Ground-state bootstrap of a loop of four Josephson junctions

Superconducting islands 1, 2 and 3 and the ground, 0, are joined by the junctions 1–0, 1–3 (area 0.75), 2–0 and 2–3 (area 0.5, flux phase π). A junction of the default area, 1, has capacitance C and Josephson energy 4, in units of e²/2C. A further capacitance C joins each of 1–2 and 2–3. H = 4nᵀc⁻¹n + V, where c is the capacitance matrix in units of C, nⱼ = −i ∂/∂φⱼ counts Cooper pairs, with no cut-off, and
  V = −4 cos φ₁ − 4 cos φ₂ − 3 cos(φ₁ − φ₃) + 2 cos(φ₂ − φ₃).
Bound the ground energy E₀ on both sides.

Bounds, including derived ones, are rounded outwards (lower ones down, upper ones up). Gaps and growth factors come from the printed numbers.

Here c = [2.75, −1, −0.75; −1, 3.5, −1.5; −0.75, −1.5, 2.25], so the charging energy is (15n₁² + 18n₁n₂ + 22n₁n₃ + 15n₂² + 26n₂n₃ + 23n₃²)/6. The ground state is invariant under (φ₁, φ₂, φ₃) → (−φ₁, −φ₂, −φ₃). For an angle θ, write i[H, θ] = 2κm with [θ, m] = i, and V′ = i[m, V]. The stationarity of m sin tθ is the recursion 2κt⟨m cos tθ m⟩ = ⟨V′ sin tθ⟩ − ½κt³⟨cos tθ⟩. For instance, at t = 1:
  θ = φ₁: κ = 2.5, m = (15n₁ + 9n₂ + 11n₃)/15, V′ = (60 sin φ₁ + 36 sin φ₂ + 12 sin(φ₁ − φ₃) + 4 sin(φ₂ − φ₃))/15
    ⟨m cos θ m⟩ = (120 − 75⟨cos φ₁⟩ + 24⟨cos φ₃⟩ − 120⟨cos 2φ₁⟩ − 72⟨cos(φ₁ + φ₂)⟩ + 72⟨cos(φ₁ − φ₂)⟩ − 24⟨cos(2φ₁ − φ₃)⟩ − 8⟨cos(φ₁ + φ₂ − φ₃)⟩ + 8⟨cos(φ₁ − φ₂ + φ₃)⟩)/300
  θ = φ₁ − φ₃: κ = 8/3, m = 0.25n₁ − 0.25n₂ − 0.75n₃, V′ = sin φ₁ − sin φ₂ + 3 sin(φ₁ − φ₃) − sin(φ₂ − φ₃)
    ⟨m cos θ m⟩ = (9 + 3⟨cos φ₃⟩ − 8⟨cos(φ₁ − φ₃)⟩ − 3⟨cos(φ₁ − φ₂)⟩ − 3⟨cos(2φ₁ − φ₃)⟩ + 3⟨cos(φ₁ + φ₂ − φ₃)⟩ − 3⟨cos(φ₁ − φ₂ − φ₃)⟩ − 9⟨cos(2φ₁ − 2φ₃)⟩ + 3⟨cos(φ₁ + φ₂ − 2φ₃)⟩)/32

For a real periodic F, H is the local energy ε = (H exp F)/exp F plus a positive form in the operators ∂ⱼ − ∂ⱼF. Take
  F = 0.6 cos φ₁ + 0.6 cos φ₂ + 0.5 cos(φ₁ − φ₃) − 0.4 cos(φ₂ − φ₃)
  ∂₁F = −0.6 sin φ₁ − 0.5 sin(φ₁ − φ₃)
  ∂₂F = −0.6 sin φ₂ + 0.4 sin(φ₂ − φ₃)
  ∂₃F = 0.5 sin(φ₁ − φ₃) − 0.4 sin(φ₂ − φ₃)
  ε = (−418 − 750 cos φ₁ − 750 cos φ₂ − 36 cos φ₃ + 135 cos 2φ₁ + 162 cos(φ₁ + φ₂) − 500 cos(φ₁ − φ₃) − 82 cos(φ₁ − φ₂) + 135 cos 2φ₂ + 360 cos(φ₂ − φ₃) + 60 cos(2φ₁ − φ₃) − 36 cos(φ₁ + φ₂ − φ₃) − 24 cos(φ₁ − φ₂ + φ₃) + 60 cos(φ₁ − φ₂ − φ₃) − 24 cos(2φ₂ − φ₃) + 100 cos(2φ₁ − 2φ₃) − 80 cos(φ₁ + φ₂ − 2φ₃) + 48 cos(2φ₂ − 2φ₃))/300
A sum of squares proves ε ≥ −5.9, so E₀ ≥ −5.9.

At level L, an operator O combines products of up to L of V's exponentials, and of up to L − 1 with one nⱼ. Every state has ⟨O†O⟩ ≥ 0, and the ground state is stationary and has ⟨O†[H, O]⟩ ≥ 0 too. The least and greatest ⟨H⟩ that they allow bound E₀, by exactly checked semidefinite duals. The gap is from the lower bound to the best trial energy, relative to the energy gained from V, −E₀ ≈ 4.74.

L | operators | lower, from ⟨O†O⟩ alone | lower | upper | gap | seconds
1 | 12 | −5.61 | −5.30 | none | 0.12 | 0.1
2 | 62 | −4.814 | −4.767 | −3.03 | 0.0053 | 6

Trial states give E₀ ≤ −3.96 (a product state) and E₀ ≤ −4.742 (all |nⱼ| ≤ 9). With constraints left out at level 2:

restriction | lower | distance from the best trial energy grows by
no exponential multiplies an nⱼ | −4.88 | ×5.5
only multiples of one term's angle | −4.794 | ×2.1
no product of two exponentials | −4.87 | ×5.1
no new operator uses φ₁ | −4.87 | ×5.1
no new operator uses φ₂ − φ₃ | −4.796 | ×2.2

The constraints bound other means too. The last two columns are uncertified.

mean of | certified at level 2, with ⟨H⟩ ≤ the trial energy | an optimum of ⟨O†O⟩ ≥ 0 at level 1 | product state
cos φ₁ | [0.628, 0.688] | 0.66 | 0.73
cos(φ₁ − φ₃) | [0.38, 0.51] | 0.50 | 0.15
cos φ₂ | [0.628, 0.688] | 0.66 | 0.69
cos(φ₂ − φ₃) | [−0.10, 0.05] | −0.20 | 0.14
n₁² | [0.445, 0.543] | 0.36 | 0.40
n₁n₂ | [−0.095, −0.050] | −0.027 | 0 within 10⁻⁴
n₃² | [0.141, 0.216] | 0.20 | 0.021

O = 0.7 sin φ₁ − 0.7 sin φ₂ − 0.5 sin(φ₁ − φ₃) − sin(φ₂ − φ₃) has zero mean, ⟨O[H, O]⟩ ≤ 2.24 and ⟨O²⟩ ≥ 1.775, so E₁ − E₀ ≤ 1.262 (diagonalization gives 0.918). With a flux phase of 0 on junction 2–3 instead, level 2 and a trial state put E₀ in [−6.729, −6.709], lower by at least 1.94. Second-order perturbation theory gives −9.09, which is provably too low. The harmonic approximation min V + ½Σω, with min V ≈ −9.574 and ω ≈ 2.21, 3.94, 5.28, gives −3.859, which is provably too high.